Certified bond orders and charges of acrolein in the Hubbard model

The molecule is C₃H₄O, with the SMILES C=CC=O. Its four heavy atoms, numbered in that order, have one π orbital each, and the three bonds are 1–2–3–4. The Hamiltonian is H = −t Σ hᵢⱼ + Σ εᵢnᵢ + U Σ nᵢ↑nᵢ↓, where hᵢⱼ = Σσ (c†ᵢσ cⱼσ + h.c.) hops along a bond. Here t = 1 and U = 2, so energies are in units of t. The site energy εᵢ is −1 on oxygen 4, and 0 elsewhere.

Consider the lowest state of this finite lattice model with four π electrons and total spin S = Sᶻ = 0, or the equal mixture if there are several. We bound its expectation values of 10 local operators X, such as h₁₂, n₄, n₃↑n₃↓ and S₁·S₂. A bond's order is ⟨hᵢⱼ⟩/2.

Bounds are rounded outwards (lower ones down, upper ones up). Ratios and percentages come from the printed numbers.

The Hückel levels are −1.879, −1, 0.347 and 1.532, so four free electrons close a shell below a gap of 1.347. Atom by atom, the frontier orbitals are (0.58, 0.58, 0, −0.58) at −1 and (0.66, −0.23, −0.58, 0.43) at 0.347. A numerical eigenvector of spin 0 over 36 determinants shows that the lowest singlet has ⟨H⟩ ≤ −3.9827, against −3.6332 for the best determinant found, a correlation energy of 0.3495. So that singlet's ⟨X⟩ lies between the least and greatest values over all moments that obey its ceiling on ⟨H⟩, make ⟨A†B⟩ a positive semidefinite matrix, and have ⟨A†Z⟩ = 0 for Z = Σnᵢ − 4 and the total Sᶻ and S⁺. They are also invariant under spin rotations. A and B run over 1, cᵢσ, nᵢ, nᵢ↑nᵢ↓, cᵢ↑cᵢ↓ and the spins Sᵢ and the families below, together with adjoints, spin-rotated images and i ↔ j.

level | added | moments | ⟨H⟩ ≥ | room under the ceiling | room/correlation energy | seconds for all X
1 | nᵢ↓cᵢ↑ on the 4 atoms | 68 | −4.0662 | 0.0835 | 24% | 1.5
2 | Sᶻᵢcⱼ↑ + S⁻ᵢcⱼ↓ on the 3 bonds; Sᶻᵢcₖ↑ + S⁻ᵢcₖ↓ on the 2 pairs i, k two bonds apart | 128 | −3.9877 | 0.0050 | 1.4% | 2.2
3 | c†ᵢσ cⱼσ′ and cᵢσ cⱼσ′ on the 3 bonds; c†ⱼ↓cᵢ↑cᵢ↓ on the 3 bonds; nᵢcⱼ↑ on the 3 bonds | 238 | −3.9833 | 0.0006 | 0.17% | 5.1
4 | stationarity conditions, ⟨[H, A†B]⟩ = 0, true of any eigenstate, for A and B of the form cᵢ↑ or nᵢ↓cᵢ↑ | 238 | −3.9833 | 0.0006 | 0.17% | 5.1

Each end of each interval on ⟨X⟩ has its own verified certificate.

X | free electrons | level 1 | level 2 | level 3 | level 4 | trial state
h₁₂ | 1.724 | [1.22, 1.81] | [1.550, 1.685] | [1.6040, 1.6499] | [1.6258, 1.6291] | 1.6280
h₂₃ | 0.990 | [0.57, 1.27] | [0.769, 0.949] | [0.8183, 0.8801] | [0.8464, 0.8507] | 0.8485
h₃₄ | 1.516 | [1.25, 1.80] | [1.550, 1.675] | [1.6012, 1.6435] | [1.6214, 1.6244] | 1.6234
h₁₂ − h₂₃ | 0.734 | [0.02, 1.18] | [0.61, 0.90] | [0.7300, 0.8257] | [0.7751, 0.7825] | 0.7795
n₃ | 0.667 | [0.68, 1.08] | [0.811, 0.901] | [0.8389, 0.8694] | [0.8537, 0.8545] | 0.8540
n₄ | 1.529 | [1.00, 1.42] | [1.174, 1.274] | [1.2040, 1.2381] | [1.2202, 1.2215] | 1.2211
n₃↑n₃↓ | 0.111 | [0.033, 0.219] | [0.089, 0.131] | [0.1022, 0.1165] | [0.1090, 0.1096] | 0.1094
n₄↑n₄↓ | 0.584 | [0.10, 0.45] | [0.246, 0.328] | [0.2711, 0.2993] | [0.2842, 0.2857] | 0.2852
S₁·S₂ | −0.279 | [−0.63, 0.59] | [−0.464, −0.404] | [−0.4484, −0.4281] | [−0.4389, −0.4377] | −0.4383
S₂·S₃ | −0.092 | [−0.57, 0.57] | [−0.143, −0.080] | [−0.1196, −0.0984] | [−0.1108, −0.1071] | −0.1086

Level 1 proves that bond 1–2 has a higher order than 2–3. Level 2 proves that the interaction lowers ⟨S₁·S₂⟩, that atom 4 has a negative π charge and that atom 3 has a positive π charge. Subtracting level 4's intervals of h₁₂ and h₂₃ would give [0.7751, 0.7827], 1.03 times as wide as bounding the difference itself. Stationarity narrows the intervals by 83% for S₂·S₃ up to 97% for n₃.

A worse trial state raises the ceiling. At level 3 the interval for h₂₃ then grows like this:

ceiling raised by | room | interval | width/√room
0 | 0.0006 | [0.8183, 0.8801] | 2.5
0.0006 | 0.0012 | [0.8051, 0.8932] | 2.5
0.002 | 0.0026 | [0.7839, 0.9141] | 2.6
0.009 | 0.0096 | [0.7230, 0.9735] | 2.6

From the first row to the third, the width goes as the room to the power 0.51, near the ½ expected if the least energy at fixed ⟨X⟩ is quadratic in ⟨X⟩.